Three lower bounds compared for a cosh-type well on the line

A particle on the line has H = −d²/dx² + V with V = 4 cosh²x − 12 sech²x (ħ²/2m = 1). E₀ is its lowest energy. Bound E₀ by a solvable potential, by a factorization and by Temple's inequality.

Bounds are rounded outwards (lower ones down, upper ones up). Gaps, percentages and ratios of misses come from the rounded numbers as printed.

The ground state has no node, so work among even states. Put y = sech²x ∈ (0, 1], so that y′ = −2y tanh x, tanh²x = 1 − y and V = 4/y − 12y.

The Pöschl–Teller potential V₀ = −154y/9 has levels eₙ = −(11/3 − 2n)² for n < 11/6, and a continuum from 0. Since
  y(V − V₀ − 289/32) = 4 − 289y/32 + 46y²/9 = (46/9)(y − 7/8)² + (25/288)(1 − y) ≥ 0
min–max gives E₀ ≥ −121/9 + 289/32 = −1271/288.

For real W(x), integrating ‖ψ′ + Wψ‖² by parts gives H = A†A + U, with A = d/dx + W and U = V + W′ − W². As A†A ≥ 0, E₀ ≥ inf U, and a number lies under U if the difference can be written with no negative term. With W = (a + by) tanh x, U = 4/y − a² + (a² − 2ab + a − 2b − 12)y + (2ab − b² + 3b)y² + b²y³, and inf U is largest near a = 4.43 and b = −0.706. For W = (111/25 − 18y/25) tanh x,
  W′ = 147y/25 − 54y²/25 and W² = 12321/625 − 16317y/625 + 864y²/125 − 324y³/625
  U = 4/y − 12321/625 + 12492y/625 − 1134y²/125 + 324y³/625
  y(U + 107/25) = 4 − 9646y/625 + 12492y²/625 − 1134y³/125 + 324y⁴/625 = (1 − y)[(y − 2/3)²(27999/10000 − 324y/625) + (81/16)(y − 166/225)²] ≥ 0
so E₀ ≥ −107/25 = −4.28.

Let E₁ be the next level in this sector. The Pöschl–Teller potential V₀ = −30y has levels eₙ = −(5 − 2n)² for n < 5/2, and a continuum from 0. Since
  y(V − V₀ − 84/5) = 4 − 84y/5 + 18y² = 18(y − 7/15)² + 2/25 ≥ 0
min–max gives E₁ ≥ −9 + 84/5 = 39/5. If E₁ ≥ ρ, then (H − E₀)(H − ρ) ≥ 0, so a state of mean energy η < ρ and variance σ² gives Temple's bounds η − σ²/(ρ − η) ≤ E₀ ≤ η.

For ψ = φ = sech⁴x, (H + 16)ψ = (4/y + 8y)φ. Averaging over the normalized φ², ⟨yⁿ⁺¹⟩/⟨yⁿ⟩ = 2(n + 4)/(2n + 9), so ⟨1/y²⟩ = 35/24, ⟨1/y⟩ = 7/6, ⟨y⟩ = 8/9 and ⟨y²⟩ = 80/99. Then
  (ψ, (H + 16)ψ) = ⟨4/y + 8y⟩ = 14/3 + 64/9 = 106/9
  ‖(H + 16)ψ‖² = ⟨16/y² + 64 + 64y²⟩ = 70/3 + 64 + 5120/99 = 13766/99
so η = −16 + 106/9 = −38/9 and σ² = 13766/99 − (106/9)² = 298/891. Thus E₀ ≥ −38/9 − (298/891)/(39/5 + 38/9) = −25292/5951 > −4.2501.

So −4.2501 ≤ E₀ ≤ −4.2222, a gap of 0.74% of the zero-point energy (3.77). Numerically (uncertified) E₀ ≈ −4.23315. On the same scale the lower bounds −4.4132, −4.2800 and −4.2501 miss it by 4.8%, 1.2% and 0.45%, and the upper by 0.29%. Here Temple's inequality comes 0.04685/0.01695 ≈ 2.8 times closer than the factorization.